Weighted cluster bounds for the periodic Anderson model on a two-dimensional net with triangles, four-rings and two sites per cell at n = 3

Spin-½ electrons move on an infinite two-dimensional lattice with sites A and B in each cell. Each site i also has a second orbital, labelled i′. Each cell's bonds, with the far end's cell offset in brackets, are of three types:
  α: A–B, A–B(1,1)
  β: B–B(0,1)
  γ: B–B(1,1)
Coordination numbers are 2 for A, and 6 for B.

  H = −Σ_bonds t T_ij + Σ_sites [U₂ d_i′ + ε′ n_i′ − v T_ii′],

with T_ij = Σ_σ (c†_iσ c_jσ + h.c.), n_i = n_i↑ + n_i↓ and d_i = n_i↑ n_i↓. Here t = 1, U₂ = 6, ε′ = −3 and v = 0.5. There are n = 3 electrons per site, or 6 per cell, and e is the ground-state energy per site. How well do clusters of 2 to 4 sites, and stars, bound e from below?

Bounds are rounded outwards (lower ones down, upper ones up), and levels are rounded down unless marked “about”. Unless stated otherwise, gaps and percentages come from the printed numbers.

Single bonds. Sharing each site's terms equally among its bonds writes H − μ Σ (n_i + n_i′), with μ = 3, as a sum of two-site operators h.
  α, 2 per cell (1 = A, 2 = B): h = −T_12 − 0.25 T_11′ − (1/12) T_22′ + 3 d_1′ + d_2′ − 3 n_1′ − 1.5 n_1 − n_2′ − 0.5 n_2. With N = 0 to 8 electrons the lowest levels are 0, −3.0539, −5.2545, −7.2665, −8.2690, −8.3994, −8.4205, −8.2236 and −8.
  β, 1 per cell (1 = B, 2 = B): h = −T_12 − (1/12)(T_11′ + T_22′) + (d_1′ + d_2′) − (n_1′ + n_2′) − 0.5(n_1 + n_2). The levels are 0, −1.25 − (1/12)√10 ≥ −1.5136, −3.0269, −4.0271, −5.0094, −5.0271, −5.0269, −4.25 − (1/12)√10 ≥ −4.5136 and −4.
  γ, 1 per cell (1 = B, 2 = B): the same h as β.
A cell has ⟨Σ (n_i + n_i′)⟩ = 6, so e ≥ [2 × (−8.4205) − 5.0271 − 5.0271 + 3 × 6]/2 = −4.4476.

Stars. Give each site its own terms, with μ = 2.9, and half of each of its bonds. Its neighbours then enter through a single orbital 2, with hopping ½√(Σt²).
  A: Σt² = 2 × 1², so h = −√0.5 T_12 − 0.5 T_11′ + 6 d_1′ − 5.9 n_1′ − 2.9 n_1, with lowest levels 0, −5.9834, −9.2549, −12.1022, −12.0912, −11.8797 and −11.6 for N = 0 to 6.
  B: Σt² = 6 × 1², so h = −√1.5 T_12 − 0.5 T_11′ + 6 d_1′ − 5.9 n_1′ − 2.9 n_1, with lowest levels 0, −5.9882, −9.5274, −12.6639, −12.6358, −12.1277 and −11.6 for N = 0 to 6.
So e ≥ [−12.1022 − 12.6639 + 2.9 × 6]/2 ≥ −3.6831.

Upper bounds come from trial states. Uncorrelated sites, filled at random so as to minimize just the on-site terms, have energy about −3.0811. A Hartree–Fock state (local spins up to 0.47 per orbital, a net spin of 0.25 per site) gives e ≤ −3.1819. Separate strips holding 13/16 of the bonds, in matrix-product states of bond dimension 50, give e ≤ −3.1434. A gap is the distance from a lower bound to −3.1819, relative to the energy −3.0811 + 3.1819 = 0.1008 gained over the uncorrelated sites.

Anderson's clusters. Averaging a ground state over the lattice's symmetries keeps its energy and gives equivalent terms equal means. So if a cluster operator h has the same total coefficient, for each type of term, as one cell of H − μ Σ (n_i + n_i′), then 2e − 6μ = ⟨h⟩, which is at least the lowest level λ of h over all sectors of particle number and Sᶻ. Each bound has its own best μ, and a cluster's means refer to a mixture of the lowest states of h with the right density. Several clusters (I, II, …) may share h, and then their λ add. In equal sharing, each of them counts once for every symmetric copy that it has per cell. The table gives the lower bound on e when each total is shared equally, and when the shares are optimized. Sites are named by position, so B10 is site B of cell (1,0).
row | sites | shape | bonds | largest sector | equal weights | optimized | gap | seconds
(a) | A00 B00 B11; A00 B00 B01 | triangle; path | 2α 1γ; 1α 1β | 400 | −4.0738 | −3.6562 | 471% | 2
(b) | A00 B00 B01 B11 | triangle, one dangling site | 2α 1β 1γ | 4900 | −3.5601 | −3.4776 | 293% | 31

Number the sites as listed, from 1. Row (a) has bonds α 12 13, γ 23 in I and α 12, β 23 in II. In its certificate, at μ = 3, h is the sum over rows of the coefficient times the average of the operators.
operators | equal share | mean at equal shares (uncertified) | optimized coefficient, rounded
T_ii′ on A, total −0.5:
  I: T_11′ | 1/5 | 0.42 | −0.04
  II: T_11′ | 4/5 | 0.50 | −0.46
T_ii′ on B, total −0.5:
  I: T_22′, T_33′ | 1/5 | 0.19 | 0
  II: T_22′ | 2/5 | 0.85 | −0.25
  II: T_33′ | 2/5 | 0.49 | −0.25
T_ij on α bonds, total −2:
  I: T_12, T_13 | 1/3 | 0.03 | −1.95
  II: T_12 | 2/3 | 0.93 | −0.05
d_i′ on A, total 6:
  I: d_1′ | 1/5 | 0.08 | 1.25
  II: d_1′ | 4/5 | 0.51 | 4.75
d_i′ on B, total 6:
  I: d_2′, d_3′ | 1/5 | 0.49 | 0
  II: d_2′ | 2/5 | 0.76 | 2.97
  II: d_3′ | 2/5 | 0.25 | 3.03
n_i′ on A, total −6:
  I: n_1′ | 1/5 | 1.08 | −1.15
  II: n_1′ | 4/5 | 1.51 | −4.85
n_i′ on B, total −6:
  I: n_2′, n_3′ | 1/5 | 1.49 | 0
  II: n_2′ | 2/5 | 1.76 | −2.96
  II: n_3′ | 2/5 | 1.25 | −3.04
n_i on A, total −3:
  I: n_1 | 1/5 | 1.95 | −0.96
  II: n_1 | 4/5 | 1.74 | −2.04
n_i on B, total −3:
  I: n_2, n_3 | 1/5 | 1.00 | −2
  II: n_2 | 2/5 | 1.16 | −0.5
  II: n_3 | 2/5 | 1.58 | −0.5
The terms that leave no choice add −T_23 on I; −T_23 on II.
With 0, 1, 2, … electrons the lowest levels are about 0.00, −2.95, −5.91, −7.058, −7.083, −7.083, −7.083, −7.083, −7.083, −7.083, −7.083, −7.080, −6.97 on I; 0.00, −4.92, −7.99, −10.98, −13.27, −15.10, −16.67, −18.10, −18.233, −18.233, −18.229, −17.63, −17.03 on II. The proved minima give e ≥ [−7.0830 − 18.2331 + 3 × 6]/2 ≥ −3.6581. A separate certificate, not shown, has less rounded coefficients, and its own minima over all particle numbers give −3.6562. Equal weights let ⟨T_12⟩ in II exceed ⟨T_12⟩ in I by 0.90, and the optimum brings both to about 0.04.

Reweighting (a) gains 0.4176, or 47% of its gap at equal weights. By the unrounded bounds of separate runs, reweighting only n_i′ with n_i gives 43% of that gain, only T_ii′ with T_ij gives 40% and only d_i′ gives 1%. Reweighting all but n_i′ with n_i gives 41%, all but T_ii′ with T_ij gives 43% and all but d_i′ gives over 99%.

The gap 0.4743 of (a) splits among the terms of H by the difference of their uncertified means:
term | coefficient per site | mean in the bound | in the best trial state | part of the gap
T_ii′ on A | −0.25 | 0.4219 | 0.3792 | 0.011
T_ii′ on B | −0.25 | 0.6621 | 0.5226 | 0.035
T_ij on α bonds | −1 | 0.0445 | 0.0765 | −0.032
T_ij on β bonds | −0.5 | 1.7419 | 0.3657 | 0.688
T_ij on γ bonds | −0.5 | 1.7035 | 0.3047 | 0.699
d_i′ on A | 3 | 0.0681 | 0.0529 | −0.046
d_i′ on B | 3 | 0.8528 | 0.2497 | −1.809
n_i′ on A | −1.5 | 1.0681 | 1.0529 | 0.023
n_i′ on B | −1.5 | 1.8523 | 1.2490 | 0.905

Result: −3.4776 ≤ e ≤ −3.1819, a gap of 293%. The lower bound comes from row (b), by a separate certificate that is not shown.